Ground-state energy in 8 dimensions of jellium with the logarithmic repulsion −ln r

Identical classical particles lie in 8 dimensions at mean density 1, with the pair energy v(r) = −ln r. A uniform neutralizing background removes the k = 0 Fourier component. Bound e₀, the infimum of the energy per particle e over all periodic configurations, with any cell and any number of particles in it.

Bounds are rounded outwards (lower ones down, upper ones up). Gaps come from the printed bounds, and shares of the slack are rounded so that they add up.

The potential is a mixture of Gaussians, v = ∫ exp(−τr²) dμ with dμ = dτ/(2τ), up to a constant. Each is positive and has a positive transform, so it contributes at least the larger of 0 and [(π/τ)⁴ − 1]/2, before the background is subtracted. So split v at τ = π into the narrow part s = ½E₁(πr²) and the wide part w, with ŵ(k) = ∫₀^π (π/τ)⁴ exp(−π²k²/τ) dμ. Poisson summation gives
e = b + ½ Σ n s(r) + ½ Σ m ŵ(k),
where n is the mean number of partners at distance r, m ≥ 0 is the Bragg intensity at |k| > 0 (1 for each reciprocal vector of a lattice), and transforms use exp(−2πik·x). Both sums are nonnegative, as in Onsager's argument, so e₀ ≥ b = [−ŝ(0) − w(0)]/2 ≈ (−0.125 − 0.860973)/2, which rounds down to −0.492987.

Crystals, with both sums taken over all shells and their tails bounded:
crystal | first two r (n) | ½ Σ n s | first two k (m) | ½ Σ m ŵ | e, at most
E₈ | 1.414 (240), 2 (2160) | 0.01577 | 1.414 (240), 2 (2160) | 0.02968 | −0.44753
D₈* | 1.091 (16), 1.542 (368) | 0.02724 | 1.297 (112), 1.834 (1136) | 0.04997 | −0.41577
D₈ | 1.297 (112), 1.834 (1136) | 0.02372 | 1.091 (16), 1.542 (368) | 0.07082 | −0.39844
A₈* | 1.082 (18), 1.431 (72) | 0.03162 | 1.233 (72), 1.743 (756) | 0.06397 | −0.39739
A₈ | 1.233 (72), 1.743 (756) | 0.02827 | 1.082 (18), 1.431 (72) | 0.08507 | −0.37964
ℤ⁸ | 1 (16), 1.414 (112) | 0.05187 | 1 (16), 1.414 (112) | 0.16686 | −0.27425
Carried to more digits, the first has e ≤ −0.44753976.

The sums can't both be small. For any radial Schwartz function g, Σ n g(r) − Σ m ĝ(k) = ĝ(0) − g(0), so g ≤ s and ĝ ≥ −ŵ give Cohn and Kumar's bound e₀ ≥ b + [ĝ(0) − g(0)]/2. One shell, the same in r and k, satisfies this identity for every cubic in x = πr² times e⁻ˣ if x² − 9x + 15 = 0 and n = m = eˣ/((1/2)x − 1). The larger root is x = 6.791, so r = 1.4703 and n = 371.5. A cubic can thus gain at most (371.5/2)(7.310×10⁻⁵ + 0.0001316), which rounds up to 0.0381. With x = πr² and y = πk², the transform takes x, x², x³ times e⁻ˣ to 4 − y, 20 − 10y + y², 120 − 90y + 18y² − y³ times e⁻ʸ. So
g = (−0.076 − 0.00404x + 0.0117x² − 0.00119x³) e⁻ˣ has
ĝ = (−0.00096 − 0.00586y − 0.00972y² + 0.00119y³) e⁻ʸ.
Interval arithmetic proves both inequalities for this pair, which gains 0.03752: e₀ ≥ −0.4555.

Optimized polynomials, verified in the same way. Gaps are relative to the unit coupling. The shells (uncertified) are the first with a weight over 0.001 in the relaxed optimum, the cheapest n, m ≥ 0 that obey Poisson's formula to that degree. No configuration need have them.
degree | r (n) | k (m) | lower bound | gap | seconds
3 | 1.47 (372) | 1.47 (372) | −0.45497 | 0.74% | 0.06
7 | 1.425 (262), 2.075 (3546) | 1.425 (262), 2.075 (3546) | −0.44893 | 0.14% | 0.09
11 | 1.417 (245), 2.02 (2488) | 1.417 (245), 2.02 (2488) | −0.447866 | 0.033% | 0.1
19 | 1.414 (240), 2.002 (2187) | 1.414 (240), 2.002 (2187) | −0.4475642 | 0.0024% | 0.2
31 | 1.414 (240), 2 (2161) | 1.414 (240), 2 (2161) | −0.44754072 | 9.6×10⁻⁵% | 0.3
So −0.44754072 ≤ e₀ ≤ −0.44753976. Cohn, Kumar, Miller, Radchenko and Viazovska proved the E₈ lattice optimal for every Gaussian, so it is the true ground state here.

On the E₈ crystal, the slack n (s − g)/2 or m (ŵ + ĝ)/2 of the last g is shared as under 0.1% at r = 1.414, 0.1% at r = 2, 0.2% at r = 2.449, under 0.1% at k = 1.414, under 0.1% at k = 2, 0.2% at k = 2.449 and 99.5% farther out.

With the g of degree 31, Σ n (s − g) is at most twice the gap of 9.6×10⁻⁷ in any configuration at least as good as the best crystal here. For r ≤ 1.15, s − g ≥ 0.0011, so a particle averages at most 0.0018 partners there, where an ideal gas has 12. For r ≤ 1.25, s − g ≥ 0.00023, so a particle averages at most 0.0084 partners there, where an ideal gas has 24. For 1.55 ≤ r ≤ 1.75, s − g ≥ 7.4×10⁻⁶, so a particle averages at most 0.26 partners there, where an ideal gas has 222.